The best order of 5 unequal ions in a linear harmonic trap

5 classical particles move on the x axis: 2 of kind A (charge q = 1, trap energy 2x²), 2 of kind B (charge q = 2, trap energy 2x²) and 1 of kind C (charge q = 3, trap energy 1.5x²). A pair at distance r adds qq′/r. Find the order in the ground state, and enclose its energy E₀.

Bounds, including the cost of other orders, are rounded outwards (lower ones down, upper ones up), and the closest rival's energy down and its slack up. Percentages come from the printed bounds.

Clusters first. Write each trap energy as kx²/2. The k total 19, so Lagrange's identity bounds the trap energy below by Σ_pairs kk′r²/38, and each pair can be minimized alone.
pair | number | energy | best r | minimum
AA | 1 | (8/19)r² + 1/r | 1.059 | 1.4165
AB | 4 | (8/19)r² + 2/r | 1.334 | 2.2485
AC | 2 | (6/19)r² + 3/r | 1.681 | 2.6770
BB | 1 | (8/19)r² + 4/r | 1.681 | 3.5693
BC | 2 | (6/19)r² + 6/r | 2.118 | 4.2495
So E₀ ≥ 27.83. The sum of a triple's three such pair energies has the minimum (certified as below) AAB 6.410 (×2), AAC 7.169 (×1), BAB 8.499 (×2), BAC 9.462 (×4), BBC 13.066 (×1). Each pair lies in 3 triples, and dividing the total by 3 gives E₀ ≥ 29.30. The 5 clusters of 4, divided by 3, give 30.84.

In a fixed order each pair energy is convex in x′ − x, so it lies above its tangent at trial positions, a constant force qq′/r². The particles then decouple. With G the net force on one from the others, minimizing kx²/2 − Gx gives E ≥ E_trial − Σ (kx − G)²/(2k) for that whole order. Take BAABC at −1.41, −0.59, −0.06, 0.64, 1.89. For each later particle, a row gives the distance, the pair energy and the force on that particle.
B₁ | 0.82, 2.439, 2.974 | 1.35, 1.4815, 1.097 | 2.05, 1.9512, 0.952 | 3.3, 1.8182, 0.551
A₂ | 0.53, 1.8868, 3.56 | 1.23, 1.626, 1.322 | 2.48, 1.2097, 0.488
A₃ | 0.7, 2.8571, 4.082 | 1.95, 1.5385, 0.789
B₄ | 1.25, 4.8, 3.84
particle | G | kx | slack
B₁ | −5.574 | −5.64 | 0.00054
A₂ | −2.396 | −2.36 | 0.00016
A₃ | −0.214 | −0.24 | 8.5×10⁻⁵
B₄ | 2.516 | 2.56 | 0.00024
C₅ | 5.668 | 5.67 | 6.7×10⁻⁷
The rows' pair energies sum to 7.6899 + 4.7225 + 4.3956 + 4.8, and the trap adds 10.8570. The minimum for BAABC is therefore in [32.4639, 32.4650].

trial for BAABC | lower | upper | gap/E₀
equal spacing 0.8 from −1.5, matched to the equilibrium | 16 | 35 | 59%
equilibrium rounded to 0.1 | 32.34 | 32.50 | 0.49%
equilibrium rounded to 0.01 | 32.4639 | 32.4650 | 0.0034%
equilibrium rounded to 0.001 | 32.464734 | 32.464761 | 8.3×10⁻⁵%
Measured from the final upper bound, the cluster bounds leave 14%, 9.7% and 5.0%.

The closest rival, BBAAC, taken at −1.53, −0.57, 0.12, 0.66, 1.76, has the unbalanced forces 0.074, −0.008, −0.089, 0.049, −0.026, so it can't go below its energy less its slack, 32.5018 − 0.0021 = 32.4997. Certifying all 16 orders (up to reflection) at their equilibria, in interval arithmetic, took 0.02 s.
rank | order | spacings | E, at least
1 | BAABC | 0.82, 0.53, 0.70, 1.25 | 32.464755
2 | BBAAC | 0.96, 0.69, 0.54, 1.10 | 32.5014
3 | BABAC | 0.82, 0.67, 0.68, 1.10 | 32.875
4 | ABABC | 0.68, 0.69, 0.70, 1.25 | 34.17
5 | ABBAC | 0.67, 0.84, 0.68, 1.10 | 34.68
6 | AABBC | 0.56, 0.64, 0.86, 1.24 | 34.87
7 | BAACB | 0.81, 0.53, 0.81, 1.04 | 35.36
8 | BACAB | 0.81, 0.76, 0.76, 0.81 | 36.29
9 | ACABB | 0.74, 0.83, 0.69, 0.94 | 36.80
10 | ABACB | 0.67, 0.69, 0.81, 1.03 | 37.16
11 | ACBAB | 0.74, 0.99, 0.65, 0.81 | 37.39
12 | AABCB | 0.56, 0.63, 0.98, 1.02 | 37.99
13 | ABCAB | 0.66, 0.94, 0.75, 0.81 | 38.30
14 | AACBB | 0.55, 0.71, 0.95, 0.93 | 38.49
15 | ABBCA | 0.66, 0.83, 0.98, 0.73 | 39.32
16 | ABCBA | 0.65, 0.93, 0.93, 0.65 | 40.36
The first equilibrium's energy is at most 32.464756. So 32.464755 ≤ E₀ ≤ 32.464756, and the ground state is BAABC. Any inequivalent order costs at least 0.036 more, about 0.11% of E₀.